Ising model on the oblique lattice, with J₁, J₂, J₃, J₅ and J₆

The infinite oblique lattice consists of the integer points (x, y), with metric R² = 3x² + 2xy + 4y². Each site has a spin σ = ±1, and H = Σ J σᵢσⱼ, counting each pair once, with couplings labelled by symmetry class.

class | R² | example | pairs per site
1 | 3 | (0,0) to (1,0) | 1
2 | 4 | (0,0) to (0,1) | 1
3 | 5 | (1,0) to (0,1) | 1
5 | 12 | (2,0) to (0,1), no site at its midpoint | 1
6 | 15 | (1,0) to (0,2) | 1

Bound the ground-state energy per site, E₀, for (J₁, J₂, J₃, J₅, J₆) = (−8, 1, 3, 5, 8), (4, −3, −1, 4, −1), (5, 2, 1, −3, −1), (8, 8, −9, −9, −2) and (−3, 3, 1, 2, 2).

With spatial averages C = ⟨σᵢσⱼ⟩, the energy per site is E = J₁C₁ + J₂C₂ + J₃C₃ + J₅C₅ + J₆C₆. An inequality that holds in every state of a small cluster can be averaged over all the cluster's symmetry images. That makes it a linear constraint on these moments in any configuration, periodic or not. Below, a, b, c, … are the values on a cluster's sites, in order, and brackets give the classes of their pairs. Each step adds a constraint that the last optimum violates, and minimizes E again. The steps were picked from a wider search, with the final certificate known.

For (−8, 1, 3, 5, 8), E = −8C₁ + C₂ + 3C₃ + 5C₅ + 8C₆. Term by term, E ≥ −25 at the moments (C₁, C₂, C₃, C₅, C₆) = (1, −1, −1, −1, −1).
On the triangle a (1,0), b (0,1), c (0,2) [bc in class 2; ab in 3; ac in 6], ⟨(a+b+c)²⟩ = 3 + 2C₂ + 2C₃ + 2C₆ ≥ 1, as the sum is odd, so L₁ = 1 + C₂ + C₃ + C₆ ≥ 0. It was −2 at the last optimum; now linear programming gives E ≥ −23 at (1, 1, −1, −1, −1).
On the triangle a (0,0), b (1,0), c (0,1) [ab in 1; ac in 2; bc in 3], (b+c−a)² ≥ 1 gives L₂ = 1 − C₁ − C₂ + C₃ ≥ 0. It was −2; now E ≥ −21 at (1, 0, 0, −1, −1).
On (1,0), (2,0), (0,1) [ab in 1; ac in 3; bc in 5], (b+c−a)² ≥ 1 gives L₃ = 1 − C₁ − C₃ + C₅ ≥ 0. It was −1; now E ≥ −49/3 at (1/3, 1/3, −1/3, −1, −1).
The certificate is E + 49/3 = (13/3)L₁ + (10/3)L₂ + (14/3)L₃ + (1/3)(1 + C₅) + (11/3)(1 + C₆), in which no term is negative. From above, a search of periodic cells suggests σ = −1 only where x − y ≡ 0, 1, 2 mod 6 (6-site cell). Per cell 2 of 6, 2 of 6, 4 of 6, 6 of 6 and 6 of 6 pairs are antiparallel, which matches the optimum, so E₀ = −49/3.
Relative to the ordering energy (a uniformly random configuration’s energy minus this one’s), 49/3, the gap went 53%, 41%, 29%, 0, and dropping one constraint reopens it to 53% (L₁), 41% (L₂) or 29% (L₃). For general couplings the multipliers are (2J₂ + J₃ − J₁)/3 on L₁, (J₃ − J₁ − J₂)/3 on L₂, (J₂ − 2J₁ − J₃)/3 on L₃, (2J₁ − J₂ + J₃ + 3J₅)/3 on (1 + C₅) and (J₁ − 2J₂ − J₃ + 3J₆)/3 on (1 + C₆). Varying J₂ alone, the proof holds for −11/2 ≤ J₂ ≤ 2. Above 2 the structure is beaten by σ = −1 only where y ≡ 0, 1 mod 4 (4-site cell), with moments (1, 0, 0, 0, −1).

For (4, −3, −1, 4, −1), E = 4C₁ − 3C₂ − C₃ + 4C₅ − C₆. With L₁ to L₃, E ≥ −13 at (−1, 1, 1, −1, 1).
On the sites of L₂, (a+b−c)² ≥ 1 gives L₄ = 1 + C₁ − C₂ − C₃ ≥ 0. It was −2; now E ≥ −11 at (−1, 1, −1, −1, 1).
On the sites of L₃, (a+b+c)² ≥ 1 gives L₅ = 1 + C₁ + C₃ + C₅ ≥ 0. It was −2; now E ≥ −8 at (0, 1, 0, −1, 1).
On the sites of L₁, (a+b−c)² ≥ 1 gives L₆ = 1 − C₂ + C₃ − C₆ ≥ 0. It was −1; now E ≥ −23/3 at (−1/3, 1/3, 1/3, −1, 1).
The certificate is E + 23/3 = (8/3)L₄ + (4/3)L₅ + (1/3)L₆ + (8/3)(1 + C₅) + (2/3)(1 − C₆). Take σ = −1 only where 2x + y ≡ 0, 1, 2 mod 6 (6-site cell). Per cell 4 of 6, 2 of 6, 2 of 6, 6 of 6 and 0 of 6 pairs are antiparallel, which matches the optimum, so E₀ = −23/3.
Relative to the ordering energy, 23/3, the gap went 70%, 43%, 4.3%, 0, and dropping one constraint reopens it to 70% (L₄), 17% (L₅) or 4.3% (L₆). The simpler choice of σ = −1 only where x + y ≡ 0 mod 2 (2-site cell) has moments (−1, −1, 1, −1, −1), so the certificate's nonzero terms are L₆ = 4 and 1 − C₆ = 2, and it lies (1/3)·4 + (2/3)·2 = 8/3 above the lower bound.

For (5, 2, 1, −3, −1), E = 5C₁ + 2C₂ + C₃ − 3C₅ − C₆. With L₁ to L₆, E ≥ −12 at (−1, −1, −1, 1, 1).
On the sites of L₂, (a+b+c)² ≥ 1 gives L₇ = 1 + C₁ + C₂ + C₃ ≥ 0. It was −2; now E ≥ −10 at (−1, −1, 1, 1, 1).
On the sites of L₃, (a+b−c)² ≥ 1 gives L₈ = 1 + C₁ − C₃ − C₅ ≥ 0. It was −2; now E ≥ −20/3 at (−1/3, −1/3, −1/3, 1, 1).
The certificate is E + 20/3 = (2/3)L₆ + (8/3)L₇ + (7/3)L₈ + (2/3)(1 − C₅) + (1/3)(1 − C₆). Take σ = −1 only where x − y ≡ 0 mod 3 (3-site cell). Per cell 2 of 3, 2 of 3, 2 of 3, 0 of 3 and 0 of 3 pairs are antiparallel, which matches the optimum, so E₀ = −20/3.
Relative to the ordering energy, 20/3, the gap went 80%, 50%, 0, and dropping one constraint reopens it to 20% (L₆), 80% (L₇) or 50% (L₈). As C₁ = −1/3 + (1/3)L₆ + (1/3)L₇ + (2/3)L₈ − (2/3)(1 − C₅) − (1/3)(1 − C₆), any configuration within ε of E₀ has −1/3 − ε ≤ C₁ ≤ −1/3 + (1/2)ε.

For (8, 8, −9, −9, −2), E = 8C₁ + 8C₂ − 9C₃ − 9C₅ − 2C₆. With L₁ to L₈, E ≥ −20 at (1, −1, 1, 1, 1).
On the sites of L₁, (b+c−a)² ≥ 1 gives L₉ = 1 + C₂ − C₃ − C₆ ≥ 0. It was −2; now E ≥ −17 at (0, −1, 0, 1, 0).
The certificate is E + 17 = (1/2)L₇ + (15/2)L₈ + 2L₉ + (11/2)(1 + C₂) + (3/2)(1 − C₅). Take σ = −1 only where x + 2y ≡ 0, 1 mod 4 (4-site cell). Per cell 2 of 4, 4 of 4, 2 of 4, 0 of 4 and 2 of 4 pairs are antiparallel, which matches the optimum, so E₀ = −17.
Relative to the ordering energy, 17, the gap went 18%, 0, and dropping one constraint reopens it to 5.9% (L₇), 88% (L₈) or 18% (L₉). For general couplings the multipliers are (J₁ + J₃ − J₆)/2 on L₇, (J₁ − J₃ + J₆)/2 on L₈, −J₆ on L₉, (2J₂ + 3J₆ − J₁ − J₃)/2 on (1 + C₂) and (J₃ − J₁ − 2J₅ − J₆)/2 on (1 − C₅). Varying J₂ alone, the proof holds for J₂ ≥ 5/2. Below 5/2 the structure is beaten by σ = −1 only where x − y ≡ 0 mod 3 (3-site cell), with moments (−1/3, −1/3, −1/3, 1, 1).

For (−3, 3, 1, 2, 2), E = −3C₁ + 3C₂ + C₃ + 2C₅ + 2C₆. With L₁ to L₉, E ≥ −7 at (1, −1, −1, −1, 1).
The certificate is E + 7 = 2L₁ + L₃ + 2(1 − C₁) + (1 + C₂) + (1 + C₅). Take σ = −1 only where y ≡ 0 mod 2 (2-site cell). Per cell 0 of 2, 2 of 2, 2 of 2, 2 of 2 and 0 of 2 pairs are antiparallel, which matches the optimum, so E₀ = −7.
Relative to the ordering energy, 7, dropping one constraint reopens the gap to 57% (L₁) or 29% (L₃). The simpler choice of σ = +1 everywhere has moments (1, 1, 1, 1, 1), so the certificate's nonzero terms are L₁ = 4, 1 + C₂ = 2 and 1 + C₅ = 2, and it lies 2·4 + 2 + 2 = 12 above the lower bound.

The searches whose results were kept took 0.2 s.